A particle in an undecomino with three partitions

A B · · ·
C D E F ·
G H I J K

A to K are unit squares. Walls of zero thickness stand between D and H, between E and F and between H and I. Bound the lowest eigenvalue λ of the continuum −∇² in the lettered region, with ψ = 0 on its walls. Is the five-point finite-difference eigenvalue a bound here?

Bounds are rounded outwards (lower ones down, upper ones up). Gaps and percentages come from the printed bounds.

Enlarging the region lowers λ, so the enclosing 5×3 box gives λ ≥ π²(1/25 + 1/9) ≥ 1.491. Rounding it into a disc of the same area 11 also lowers it (Faber–Krahn), so λ ≥ 2.4048²π/11 ≥ 1.651. Along a wall-to-wall chord of length ℓ, the kinetic energy is at least π²/ℓ² per unit probability. Summed over the axis-parallel chords through a point, 1/ℓ² is 1/9 + 1/9 = 2/9 in C; 1/9 + 1/4 = 13/36 in A, D, E, G, I and J; 1/4 + 1/4 = 1/2 in B; 1/9 + 1 = 10/9 in K; 1/4 + 1 = 5/4 in F and H. So λ ≥ 2π²/9 ≥ 2.193.

The inscribed 2×2 rectangle ABCD gives λ ≤ π²/2 ≤ 4.935. A better trial state mixes the normalized ground states of three rectangles, each extended by zero: u₁ on ABCD (2×2, level 4.935), u₂ on ACG (1×3, level 10.97) and u₃ on CDE (3×1, level 10.97). Where they overlap, (∫uᵢuⱼ, ∫∇uᵢ·∇uⱼ) is (0.486, 1.74) for u₁u₂ and u₁u₃; (0.256, 0.563) for u₂u₃. These are rounded to the safe side, and ψ = 10u₁ + u₂ + u₃ has ∫ψ² ≥ 121.952 and ∫|∇ψ|² ≤ 586.166, so λ ≤ 4.807.

Hersch's method gives each shared edge its own number p, and adds p∫ψ² over that edge to the energy on one side and −p∫ψ² on the other, which changes nothing in total. Each square then separates into intervals with these Robin coefficients at their ends (∞ at walls), and λ is at least the lowest square's level. The table gives each interval's two coefficients and its ground state, with rounded constants and coordinates measured within the square, and adds up the exact levels, each rounded down.

square | x ends: ground state | y ends: ground state | level ≥
A | (∞, −0.2): sin(1.43x) | (−0.2, ∞): sin(1.43(1−y)) | 2.05 + 2.05 = 4.10
B | (0.2, ∞): sin(1.69(1−x)) | (−0.6, ∞): sin(1.05(1−y)) | 2.85 + 1.10 = 3.95
C | (∞, 0.2): sin(1.69x) | (1.4, 0.2): cos(1.09y − 0.91) | 2.85 + 1.18 = 4.03
D | (−0.2, 1): cos(0.686x + 0.28) | (∞, 0.6): sin(1.88y) | 0.47 + 3.53 = 4.00
E | (−1, ∞): (1−x) | (1.1, ∞): sin(2.06(1−y)) | 4.24
F | (∞, ∞): sin(πx) | (−2.4, ∞): sinh(2.36(1−y)) | 9.86 − 5.56 = 4.30
G | (∞, 2.4): sin(2.36x) | (∞, −1.4): sinh(1.14y) | 5.58 − 1.31 = 4.27
H | (−2.4, ∞): sinh(2.36(1−x)) | (∞, ∞): sin(πy) | −5.56 + 9.86 = 4.30
I | (∞, 1.3): sin(2.12x) | (∞, −1.1): sinh(0.553y) | 4.49 − 0.31 = 4.18
J | (−1.3, 2.4): sinh(1.23(1−x) + 0.57) | (∞, 2.4): sin(2.36y) | −1.52 + 5.58 = 4.06
K | (−2.4, ∞): sinh(2.36(1−x)) | (∞, ∞): sin(πy) | −5.56 + 9.86 = 4.30

Hence λ ≥ 3.95, set by B. Subdividing tightens this. Each row below uses the optimal p on its grid for the lower bound, and Rayleigh–Ritz with piecewise biquadratic functions for the upper one. Graded parts grow as 1:3:5:… from both ends.

parts per side | numbers p | functions | lower | upper | gap/upper | time
1 | 11 | 23 | 4.04 | 4.55 | 11% | 7 ms
2 equal | 66 | 133 | 4.22 | 4.48 | 5.8% | 20 ms
4 equal | 308 | 617 | 4.32 | 4.45 | 2.9% | 40 ms
8 equal | 1320 | 2641 | 4.374 | 4.435 | 1.4% | 0.1 s
8 graded | 1320 | 2641 | 4.400 | 4.428 | 0.63% | 0.1 s
16 graded | 5456 | 10913 | 4.4171 | 4.4253 | 0.19% | 0.6 s

The certificate's 3.95 closes 79% of the gap between the chords' 2.193 and the upper bound 4.4253.

On a box, the five-point Laplacian always underestimates λ. On this region it gives, in floating point:

spacing | inner points | eigenvalue | verdict
1/2 | 23 | 4.4536 | too high
1/3 | 67 | 4.4982 | too high
1/4 | 133 | 4.4983 | too high
1/6 | 331 | 4.4846 | too high
1/8 | 617 | 4.4730 | too high
1/12 | 1453 | 4.4587 | too high
1/16 | 2641 | 4.4507 | too high
1/24 | 6073 | 4.4422 | too high

So it is not a lower bound here.